Lowest subband of a wire of L-shaped section with 200 meV barriers

In this cross-section the outer rectangles reach to infinity. The inner columns are 4 and 8 nm wide, and the inner rows, from the top, 8 and 5 nm high.

  1    2    3    4
  5   [6]   7    8
  9  [10] [11]  12
 13   14   15   16

Brackets mark the well material, with V = 0 and effective mass m = 0.2. Elsewhere V = 200 meV and m = 0.22. Bound the lowest level E of −∇·c∇ + V in the plane, where c = (38.1/m) meV·nm². Where is the coarse lower bound's slack?

Bounds are rounded outwards (lower ones down, upper ones up). Gaps come from the printed bounds.

In meV and nm, c = 190.5 in the well and 173.2 outside. Motion along any one column or row costs at least that line's one-dimensional lowest level ε.

line | well widths | ε ≥
column 1, 5, 9, 13 | no well | 200
column 2, 6, 10, 14 | 13 nm | 8.2
column 3, 7, 11, 15 | 5 nm | 37.2
column 4, 8, 12, 16 | no well | 200
row 1, 2, 3, 4 | no well | 200
row 5, 6, 7, 8 | 4 nm | 50.1
row 9, 10, 11, 12 | 12 nm | 9.5
row 13, 14, 15, 16 | no well | 200

With ε as the potential along the other axis, and the smaller c throughout, the adiabatic bound is E ≥ 34.6 by columns and 34.1 by rows. Hard walls around a 12×5 nm rectangle give E ≤ 190.5×169π²/3600 ≤ 88.3, already a bound state.

Hersch's method gives each shared border its own number p, and adds p∫ψ² over that border to the energy on one side and −p∫ψ² on the other, which changes nothing in total. Each rectangle then separates into intervals with these Robin coefficients at their ends (c∂ψ/∂n + pψ = 0), and E is at least the lowest rectangle's level. The table gives each interval's two coefficients and its ground state, with rounded constants and coordinates measured within the rectangle, and adds up the exact levels, each rounded down.

rectangle | x ends: ground state | y ends: ground state | level ≥
1 | (open, −95): exp(0.549x) | (−135, open): exp(−0.780y) | 200 − 52.2 − 105.3 = 42.5
2 | (95, 165): sin(0.486(4−x) + 0.47) | (−185, open): exp(−1.07y) | 200 + 40.9 − 197.7 = 43.2
3 | (−165, 70): cosh(0.953(8−x) + 0.45) | (−5, open): exp(−0.0289y) | 200 − 157.3 − 0.2 = 42.5
4 | (−70, open): exp(−0.404x) | (−150, open): exp(−0.866y) | 200 − 28.3 − 130.0 = 41.7
5 | (open, −165): exp(0.953x) | (−10, 135): sin(0.122(8−y) + 0.15) | 200 − 157.3 + 2.5 = 45.2
6 | (165, 95): sin(0.471x + 0.50) | (−25, 185): sinh(0.0841(8−y) + 0.087) | 42.3 − 1.4 = 40.9
7 | (−95, 20): cosh(0.549(8−x) + 0.21) | (−135, 5): cosh(0.780(8−y) + 0.037) | 200 − 52.2 − 105.3 = 42.5
8 | (−20, open): exp(−0.115x) | (−165, 150): cosh(0.953(8−y) + 1.5) | 200 − 2.4 − 157.3 = 40.3
9 | (open, −170): exp(0.982x) | (115, 10): sin(0.276y + 0.39) | 200 − 166.9 + 13.2 = 46.3
10 | (170, 5): sin(0.325x + 0.35) | (170, 25): sin(0.322y + 0.35) | 20.1 + 19.7 = 39.8
11 | (−5, 180): sin(0.155(8−x) + 0.16) | (170, 135): sin(0.430y + 0.45) | 4.5 + 35.1 = 39.6
12 | (−180, open): exp(−1.04x) | (105, 165): sin(0.423(5−y) + 0.42) | 200 − 187.1 + 30.9 = 43.8
13 | (open, −120): exp(0.693x) | (open, −115): exp(0.664y) | 200 − 83.2 − 76.4 = 40.4
14 | (120, −15): sin(0.222x + 0.31) | (open, −170): exp(0.982y) | 200 + 8.5 − 166.9 = 41.6
15 | (15, 125): sin(0.210(8−x) + 0.28) | (open, −170): exp(0.982y) | 200 + 7.6 − 166.9 = 40.7
16 | (−125, open): exp(−0.722x) | (open, −105): exp(0.606y) | 200 − 90.3 − 63.7 = 46.0

Hence E ≥ 39.6, set by rectangle 11. Subdividing tightens this. Each row below uses the optimal p on its grid for the lower bound, and Rayleigh–Ritz with piecewise biquadratic functions for the upper one. Those end in exponential tails.

parts per inner side | per open side | numbers p | lower | upper | gap/upper | time
1 | 1 | 24 | 40.22 | 43.29 | 7.1% | 7 ms
2 | 2 | 112 | 40.86 | 42.11 | 3.0% | 20 ms
4 | 4 | 480 | 41.37 | 41.70 | 0.79% | 60 ms
8 | 8 | 1984 | 41.554 | 41.627 | 0.18% | 0.3 s
16 | 17 | 8580 | 41.603 | 41.621 | 0.043% | 1.6 s

Against 41.621, the adiabatic 34.6 is 17% too low, Hersch's 39.6 is 4.9% too low, and the hard-wall value is 2.12 times as high.

With undivided rectangles, the best p makes all 16 levels equal, and their Lagrange multipliers act as probabilities. On the best trial state the 16 inequalities have a total slack of 41.621 − 40.22 ≈ 1.4. The shares, uncertified, are:

rectangle | multiplier | trial probability | slack
11 | 48.0% | 49.2% | 14.2%
10 | 28.9% | 31.4% | 20.1%
6 | 17.4% | 13.3% | 16.0%
7 | 2.4% | 2.7% | 48.0%
15 | 1.3% | 1.4% | 0.3%
9 | 0.6% | 0.7% | 0.1%
14 | 0.5% | 0.6% | <0.1%
5 | 0.7% | 0.5% | 0.4%
8 | <0.1% | <0.1% | 0.5%
the other seven together | 0.2% | 0.2% | 0.4%